Consistent marginals for the spin-1 XXZ ladder with unequal legs, and with a field along z

Each cell n ∈ ℤ has spins aₙ and bₙ of length 1 (ħ = 1), and

H = Σₙ [aˣₙaˣₙ₊₁ + aʸₙaʸₙ₊₁ + 3 aᶻₙaᶻₙ₊₁ + 2 (bˣₙbˣₙ₊₁ + bʸₙbʸₙ₊₁) + 6 bᶻₙbᶻₙ₊₁ + 1.5 (aˣₙbˣₙ + aʸₙbʸₙ) + 4.5 aᶻₙbᶻₙ − 3 (aᶻₙ + bᶻₙ)].

Bound the ground-state energy per cell, e, by requiring a cluster's density matrix to look translation invariant.

Gaps and percentages come from the printed, rounded numbers, unless stated otherwise.

On the consecutive sites b₁, a₂, b₂, a₃, b₃ (written b₁…b₃), sharing each term equally among its copies gives

K = aˣ₂aˣ₃ + aʸ₂aʸ₃ + 3 (aᶻ₂aᶻ₃ + bᶻ₁bᶻ₂ + bᶻ₂bᶻ₃) + bˣ₁bˣ₂ + bʸ₁bʸ₂ + bˣ₂bˣ₃ + bʸ₂bʸ₃ + (3/4) (aˣ₂bˣ₂ + aʸ₂bʸ₂ + aˣ₃bˣ₃ + aʸ₃bʸ₃) + (9/4) (aᶻ₂bᶻ₂ + aᶻ₃bᶻ₃) − (3/2) (aᶻ₂ + aᶻ₃) − bᶻ₁ − bᶻ₂ − bᶻ₃,

whose translates add up to H. The lowest sectors of K begin at −12.976 for total Sᶻ = −1 (45 states), −11.176 for 0 (51), −14.9804 for 1 (45) and −11.401 for 2 (30). So e ≥ −14.981 (bounds are verified and rounded outwards). Averaged over translations, the true state has the same reduced density matrix (marginal) on b₁a₂b₂ and b₂a₃b₃, and minimizing ⟨K⟩ under that condition raises the bound to −13.865. To see what matters, each row below requires one more operator to have the same mean on all its copies in the cluster. Each was picked for its gain and simplicity, from up to 13 tried at that step.

operator | copies' means in the previous optimal density matrix | e ≥ | part of the full gain so far | lost if only this row is dropped (from unrounded values)
aᶻₙ | 0.98, −0.97 | −13.983 | 89% | 0.2%
(bᶻₙ)²(aᶻₙ₊₁)² | 0.960, 0.943 | −13.955 | 92% | 1%
aᶻₙbᶻₙ | −0.952, −0.966 | −13.936 | 94% | 5%
bᶻₙ | 0.026, −0.009, 0.005 | −13.918 | 95% | 1%
aˣₙbˣₙ + aʸₙbʸₙ | −0.11, −0.20 | −13.906 | 96% | 0.8%
bˣₙaˣₙ₊₁ + bʸₙaʸₙ₊₁ | 0.017, 0.034 | −13.886 | 98% | 2%

The multipliers of these conditions add terms that cancel between translates. Rounded, they give the certificate

K′ = aˣ₂aˣ₃ + aʸ₂aʸ₃ + 3 aᶻ₂aᶻ₃ + bˣ₁bˣ₂ + bʸ₁bʸ₂ + bˣ₂bˣ₃ + bʸ₂bʸ₃ + 3 bᶻ₁bᶻ₂ + 3 bᶻ₂bᶻ₃ + aˣ₂bˣ₂ + aʸ₂bʸ₂ + 0.5 (aˣ₃bˣ₃ + aʸ₃bʸ₃) + 6 aᶻ₂bᶻ₂ − 1.5 aᶻ₃bᶻ₃ − 1.75 aᶻ₂ − 1.25 aᶻ₃ − 0.5 bᶻ₁ − 1.75 bᶻ₂ − 0.75 bᶻ₃ + 1.5 (bᶻ₁)²(aᶻ₂)² − 1.5 (bᶻ₂)²(aᶻ₃)² − 2.25 (bˣ₁aˣ₂ + bʸ₁aʸ₂) + 2.25 (bˣ₂aˣ₃ + bʸ₂aʸ₃).

The lowest sectors of K′ begin at −13.874 for total Sᶻ = −1, −13.860 for 0 and −13.898 for 1. So e ≥ −13.898. The last row's −13.886 uses the multipliers before rounding, and the full −13.865 uses all the conditions, in separate certificates.

Matrix-product states of bond dimension χ give e ≤ −13.747 (χ = 2), −13.8072 (χ = 4) and −13.8080 (χ = 8 to 32). The best product state found has −13.5000, so the correlation energy is about 0.3080. The table's three lower bounds impose no condition, equal means for the terms of H, and equal marginals. The gap from the third to −13.8080 is given relative to the correlation energy.

best cluster tried of each length | states | no condition | terms of H | marginals | gap | time
a₁…b₂ | 81 | −14.179 | −14.179 | −14.179 | 120% | 0.1 s
b₁…b₃ | 243 | −14.981 | −13.925 | −13.865 | 19% | 0.2 s
b₁…a₄ | 729 | −15.930 | −13.901 | −13.8111 | 1.0% | 2 s

Hence −13.8111 ≤ e ≤ −13.8080. The lower bound comes from the marginals on b₁…a₄, by a separate certificate that is not printed. On b₁…a₄, operators outside H close 97% of the gap left at −13.901.

uncertified mean (a selection) | optimum on 5 spins | on 6 | trial state
aˣₙaˣₙ₊₁ + aʸₙaʸₙ₊₁ | −0.267 | −0.118 | −0.115
aᶻₙaᶻₙ₊₁ | −0.971 | −0.980 | −0.981
bˣₙbˣₙ₊₁ + bʸₙbʸₙ₊₁ | −0.161 | −0.155 | −0.151
bᶻₙbᶻₙ₊₁ | −0.975 | −0.973 | −0.974
aˣₙbˣₙ + aʸₙbʸₙ | −0.113 | −0.140 | −0.138
aᶻₙbᶻₙ | −0.964 | −0.977 | −0.977
aᶻₙ | 0.002 | 0.000 | 0.000
bᶻₙ | 0.0002 | 0.000 | 0.000

The optimum has entropy 1.09 bits on b₁…b₃ but 1.27 on b₁a₂b₂, a drop that no translation-invariant state can have. On b₁…a₄ the drop is 0.026 bits.